Gap of a deformed AKLT model on a decorated cubic lattice

Put a spin 3 on each vertex of degree 6 of the cubic lattice (the hubs), and 5 spins 1 along each edge. Ω is the valence-bond state with one spin-½ singlet on each bond, and with its amplitudes multiplied by √2/2 for each spin 1 in the state Sᶻ = 0. H sums, over neighbouring pairs, the projector on their states that never occur in Ω, which is its unique ground state. Bound the gap Δ on all large tori.

All bounds and ranges are rounded outwards (lower limits down, upper ones up). The percentage width comes from the printed bounds.

A star is a hub with ℓ sites on each leg. Its zero-energy states are labelled by a free spin ½ at the end of each leg. Their Gram matrix is the hub's symmetrizer, with each site multiplying its leg's σᶻ by −3/5 and σˣ, σʸ by −1/5. Normalized to mean 1, it has the eigenvalues
ℓ = 1: 0.6441 (×5), 0.6872 (×9), 0.7780 (×5), 1.425 (×10), 1.656 (×2), 3.195 (×2), and others in between
ℓ = 2: 0.8771 (×5), 0.8792 (×9), 0.8832 (×5), 1.198 (×10), 1.205 (×2), 1.699 (×2), and others in between

Neighbouring stars share 2ℓ − 5 sites. Let δ be the cosine of the least nonzero angle between their zero-energy spaces, which such Gram matrices determine. The projectors P on the stars' excited states obey {P,P′} ≥ −δ(P + P′), and other pairs commute. So ΣP has a gap of at least 1 − 6δ:
ℓ | shared sites b | (3/5)ᵇ, for comparison | δ ≤ | 1 − 6δ ≥ | seconds, including any work on the star's gap below
3 | 1 | 0.600 | 0.6 | −2.6 | 20
4 | 3 | 0.216 | 0.216 | −0.296 | 17
5 | 5 | 0.0778 | 0.0778 | 0.533 | 21

The star with ℓ = 1 can be diagonalized. Its lowest sectors:
Sᶻ | states | zero modes | next level ≥
0 | 673 | 20 | 0.1693
1 | 644 | 15 | 0.13
2 | 560 | 6 | 0.0683
3 | 435 | 1 | 0.0274
4 | 294 | 0 | 0.0084
5 | 168 | 0 | 0.1152
Longer legs are glued on one at a time, each sharing one site with the star. Parts with gaps e and e′, whose zero-energy spaces meet at cosine d, have a joint gap of at least [e + e′ − √((e − e′)² + 4ee′d²)]/2. A star's terms add up to at least eP, and no bond lies in more than two stars, so H ≥ (e/2)ΣP.
For ℓ = 5, a leg has e′ ≥ 0.2733. The steps have d ≤ 0.612, 0.611, 0.602, 0.602, 0.596, 0.597 and leave e ≥ 0.00519, 0.00322, 0.00204, 0.00129, 0.00083, 0.000533. So Δ ≥ 0.000533 × 0.533/2 ≥ 0.000142.

Upper bound. Act on Ω with Σ(−1)ⁱuᵢOᵢ over the spins 1 of one edge, which by symmetry gives a state orthogonal to it. On that edge and its two hubs, Ω is an unknown mixture within 36 zero-energy states, so the trial energy lies between the extreme eigenvalues of a problem of that size:
O | u | trial energy
Sᶻ | 1, 1, 1, 1, 1 | 0.123 to 0.219
Sᶻ | 4, 1, 5, 1, 4 | 0.115 to 0.218
S⁺ | 1, 1, 1, 1, 1 | 0.566 to 0.632
S⁺ | 5, 3, 5, 3, 5 | 0.561 to 0.638

So the model is gapped, with 0.000142 ≤ Δ ≤ 0.218, a width of 99.9% of the upper bound.